Anticommutation bounds for the Γ model on a 15-site fragment of the honeycomb lattice

With Pauli matrices X, Y, Z on 15 sites, H is the sum of
−YᵢZⱼ − ZᵢYⱼ on i–j = 1–4, 2–5, 7–10, 8–9, 11–14, 12–13
−XᵢZⱼ − ZᵢXⱼ on i–j = 3–7, 4–8, 5–6, 9–12, 10–11, 14–15
−XᵢYⱼ − YᵢXⱼ on i–j = 1–2, 3–4, 5–9, 8–11, 12–15
Bound its lowest eigenvalue E₀.

Bounds, including those on the stars' eigenvalues, are rounded outwards (lower ones down, upper ones up). Percentages come from the printed bounds.

The 34 terms alone give E₀ ≥ −34×1 = −34. If strings P anticommute in pairs, (Σ cP)² = Σ c². Split H into such groups, and add up their minima:
  −Y₁Z₄ − X₁Y₂ ≥ −√2
  −Z₁Y₄ − Y₁X₂ ≥ −√2
  −Y₂Z₅ − X₅Z₆ − Y₅X₉ ≥ −√3
  −Z₂Y₅ − Z₅X₆ − X₅Y₉ ≥ −√3
  −Y₇Z₁₀ − X₁₀Z₁₁ ≥ −√2
  −Z₇Y₁₀ − Z₁₀X₁₁ ≥ −√2
  −Y₈Z₉ − X₄Z₈ − X₈Y₁₁ ≥ −√3
  −Z₈Y₉ − Z₄X₈ − Y₈X₁₁ ≥ −√3
  −Y₁₁Z₁₄ − X₁₄Z₁₅ ≥ −√2
  −Z₁₁Y₁₄ − Z₁₄X₁₅ ≥ −√2
  −Y₁₂Z₁₃ − X₉Z₁₂ − X₁₂Y₁₅ ≥ −√3
  −Z₁₂Y₁₃ − Z₉X₁₂ − Y₁₂X₁₅ ≥ −√3
  −X₃Z₇ − Y₃X₄ ≥ −√2
  −Z₃X₇ − X₃Y₄ ≥ −√2
So E₀ ≥ −8×√2 − 6×√3 ≥ −21.707.

Halving some terms between two groups does better:
  −0.5Y₁Z₄ − 0.5X₄Z₈ − 0.5X₃Y₄ ≥ −√0.75
  −0.5Y₁Z₄ − X₁Y₂ ≥ −√1.25
  −0.5Z₁Y₄ − 0.5Z₄X₈ − 0.5Y₃X₄ ≥ −√0.75
  −0.5Z₁Y₄ − Y₁X₂ ≥ −√1.25
  −Y₂Z₅ − X₅Z₆ − Y₅X₉ ≥ −√3
  −Z₂Y₅ − Z₅X₆ − X₅Y₉ ≥ −√3
  −Y₇Z₁₀ − X₃Z₇ ≥ −√2
  −0.5Z₇Y₁₀ − 0.5X₁₀Z₁₁ ≥ −√0.5
  −0.5Z₇Y₁₀ − 0.5Z₁₀X₁₁ ≥ −√0.5
  −Y₈Z₉ − 0.5X₄Z₈ − 0.5X₈Y₁₁ ≥ −√1.5
  −Z₈Y₉ − 0.5Z₄X₈ − 0.5Y₈X₁₁ ≥ −√1.5
  −0.5Y₁₁Z₁₄ − 0.5X₁₀Z₁₁ − 0.5Y₈X₁₁ ≥ −√0.75
  −0.5Y₁₁Z₁₄ − X₁₄Z₁₅ ≥ −√1.25
  −0.5Z₁₁Y₁₄ − 0.5Z₁₀X₁₁ − 0.5X₈Y₁₁ ≥ −√0.75
  −0.5Z₁₁Y₁₄ − Z₁₄X₁₅ ≥ −√1.25
  −Y₁₂Z₁₃ − X₉Z₁₂ − X₁₂Y₁₅ ≥ −√3
  −Z₁₂Y₁₃ − Z₉X₁₂ − Y₁₂X₁₅ ≥ −√3
  −0.5Z₃X₇ − 0.5X₃Y₄ ≥ −√0.5
  −0.5Z₃X₇ − 0.5Y₃X₄ ≥ −√0.5
So E₀ ≥ −4×√0.75 − 4×√1.25 − 4×√3 − √2 − 4×√0.5 − 2×√1.5 ≥ −21.557.

Or split H into stars, each with half of each of one site's bonds. Their lowest eigenvalues are at least −1.367 for {1,2,3,7,10,14,15}, −1.708 for {4,5,8,9,11,12} and −1 for {6,13}, so E₀ ≥ −21.817.

From above, take a stabilizer state with Y₁₂Z₁₃ = Z₁₂Y₁₃ = X₃Z₇ = Z₃X₇ = X₄Z₈ = Z₄X₈ = X₅Z₆ = Z₅X₆ = X₁₀Z₁₁ = Z₁₀X₁₁ = X₁₄Z₁₅ = Z₁₄X₁₅ = X₁Y₂ = Y₁X₂ = +1. The other 20 terms average 0, as each anticommutes with one of these (Y₁Z₄ with X₄Z₈, Z₁Y₄ with X₄Z₈, Y₂Z₅ with X₅Z₆, Z₂Y₅ with X₅Z₆, Y₇Z₁₀ with X₃Z₇, Z₇Y₁₀ with Z₃X₇, Y₈Z₉ with X₄Z₈, Z₈Y₉ with Z₄X₈, …). So E₀ ≤ −14×1 = −14.

A Lanczos vector on 32,768 states certifies E₀ ≤ −18.61213. Relative to that upper bound, the groups are 16% off, the stars 17% and the stabilizer state 25%. A moment bound minimizes ⟨H⟩ requiring only ⟨O†O⟩ ≥ 0, for O in the span of 1 and:
  the 45 single Paulis (945 moments after symmetry, 0.2 s): no gain over −34
  the 34 terms, knowing only which anticommute (Lovász): E₀ ≥ −21.368, 15% off
  the terms, with their true products (520 moments, 0.1 s): E₀ ≥ −21.368, 15% off

Uncertified means of each type of term:
term | Lovász | last relaxation | a ground state
YZ | 0.613 | 0.613 | 0.566
ZY | 0.613 | 0.613 | 0.516
XZ | 0.659 | 0.659 | 0.576
ZX | 0.659 | 0.659 | 0.579
XY | 0.610 | 0.610 | 0.516
YX | 0.610 | 0.610 | 0.522